Free energy of a spin-1/2 Heisenberg cluster on the Petersen graph

Quantum spins a, b, c, d, e, f, g, h, i, j of size 1/2 have H = ΣJ S·S′ = a·b + a·f + b·c + b·g + c·d + c·h + d·e + d·i + e·j + f·i + g·j + 3 (a·e + f·h + g·i + h·j). With ħ and Boltzmann's constant 1, bound F = −T ln Z at T = 2.

Bounds are rounded outwards (lower ones down, upper ones up), and the gaps between them come from the printed numbers.

There are 2¹⁰ = 1024 states. With X = S(S + 1) = 3/4, the means mₙ of Hⁿ over them are m₁ = 0, m₂ = ΣJ²XX′/3 = (11×(3/4)² + 4×9×(3/4)²)/3 = 141/16 and, with no triangles, m₃ = −ΣJ³XX′/6 = −(11×(3/4)² + 4×27×(3/4)²)/6 = −357/32. Exact integer traces give the next ones as 52305/256, −184035/256, 31530525/4096, −354255363/8192.

Adding angular momenta, b·(a + g) ≥ −1, 3 a·e ≥ −9/4, f·(a + i) ≥ −1, c·(b + h) ≥ −1, d·(c + e + i) ≥ −5/4, j·(e + g) ≥ −1, 3 h·(f + j) ≥ −3 and 3 g·i ≥ −9/4, so H ≥ −51/4. Parallel spins give the ceiling 23/4.

Z/1024 is the mean over the spectrum of φ(x) = exp(−(1/2)x), whose derivatives alternate in sign. A Gauss, Radau or Lobatto rule replaces the spectrum by a few weighted nodes with the same first K moments. It fixes none, one or both of those two ends as nodes, and the others are the roots of an orthogonal polynomial. By Hermite's remainder it overestimates Z if it has a node at −51/4, and otherwise underestimates it.
K = 2: Radau gives (47/914) φ(−51/4) + (867/914) φ(47/68) ≈ 30.18 + 0.67, so F ≥ −20.722.
   Radau gives (529/670) φ(−141/92) + (141/670) φ(23/4) ≈ 1.6990 + 0.0119, so F ≤ −14.936.
K = 3: Lobatto gives 0.019459 φ(−51/4) + 0.82499 φ(−539/688) + 0.15555 φ(23/4) ≈ 11.42 + 1.22 + 0.01, so F ≥ −18.939.
   Gauss, from the roots of 752x² + 952x − 6627, gives 0.3957 φ(−3.668) + 0.6043 φ(2.402) ≈ 2.477 + 0.182, so F ≤ −15.818.
K = 4: Radau, from the roots of 91984x² + 7616x − 735387, gives 0.005327 φ(−51/4) + 0.47805 φ(−2.8692) + 0.5166 φ(2.786) ≈ 3.127 + 2.007 + 0.128, so F ≥ −17.184.
   Radau, from the roots of 189680x² + 681856x − 994557, gives 0.2499 φ(−4.708) + 0.6765 φ(1.114) + 0.07361 φ(23/4) ≈ 2.631 + 0.388 + 0.004, so F ≤ −16.075.
K = 5: Lobatto, from the roots of x² + 2.336x − 6.229, gives 0.002316 φ(−51/4) + 0.3250 φ(−3.924) + 0.6158 φ(1.588) + 0.05687 φ(23/4) ≈ 1.359 + 2.312 + 0.278 + 0.003, so F ≥ −16.612.
   Gauss, from the roots of x³ + 3.2161x² − 19.113x − 17.186, gives 0.12166 φ(−5.9449) + 0.5481 φ(−0.8156) + 0.3302 φ(3.544) ≈ 2.377 + 0.824 + 0.056, so F ≤ −16.224.
K = 6: Radau, from the roots of x³ + 1.671x² − 19.24x − 4.831, gives 0.00080981 φ(−51/4) + 0.17388 φ(−5.1953) + 0.5473 φ(−0.2466) + 0.27806 φ(3.771) ≈ 0.475 + 2.336 + 0.619 + 0.042, so F ≥ −16.353.
   Radau, from the roots of x³ + 5.98294x² − 9.16724x − 31.6931, gives 0.07414519 φ(−6.64475) + 0.4443987 φ(−1.87797) + 0.4489197 φ(2.53979) + 0.03253639 φ(23/4) ≈ 2.056 + 1.136 + 0.126 + 0.002, so F ≤ −16.262.

Twenty traces took 0.9 s. Gaps are relative to −T ln 1024 − F, which is 2.42 at the last row's midpoint, and K = 11 is skipped.
K | F ≥ | F ≤ | gap
6 | −16.353 | −16.262 | 3.8%
7 | −16.299 | −16.276 | 0.95%
8 | −16.2843 | −16.2797 | 0.19%
9 | −16.28113 | −16.28038 | 0.031%
10 | −16.28064 | −16.28051 | 0.0054%
12 | −16.2805395 | −16.2805369 | 0.00011%
13 | −16.28053753 | −16.28053725 | 1.2×10⁻⁵%
For the lower bound at K = 6, the bond-by-bond floor −69/4 gives −16.485, and the floor −8.87 from a certified diagonalization gives −16.298.

The susceptibility has χT = tr M²e^(−H/T)/Z, with M = ΣSᶻ. The same rules bound that trace, on the spectrum weighted by M², and it is divided by the opposite bound on Z. The mean of M² over all states is ΣX/3 = 5/2, that of M²H is (2/9)ΣJXX′ = 23/8, and higher powers of H give 743/32, 5537/128, 238057/512, 1305403/2048. With K = 12:
T | F ≥ | F ≤ | χT ≥ | χT ≤
8 | −56.029 | −56.028 | 2.151 | 2.152
4 | −28.918 | −28.917 | 1.833 | 1.834
2 | −16.281 | −16.280 | 1.327 | 1.328
1 | −11.277 | −11.273 | 0.824 | 0.830
1/2 | −10.10 | −9.66 | 0.23 | 2.13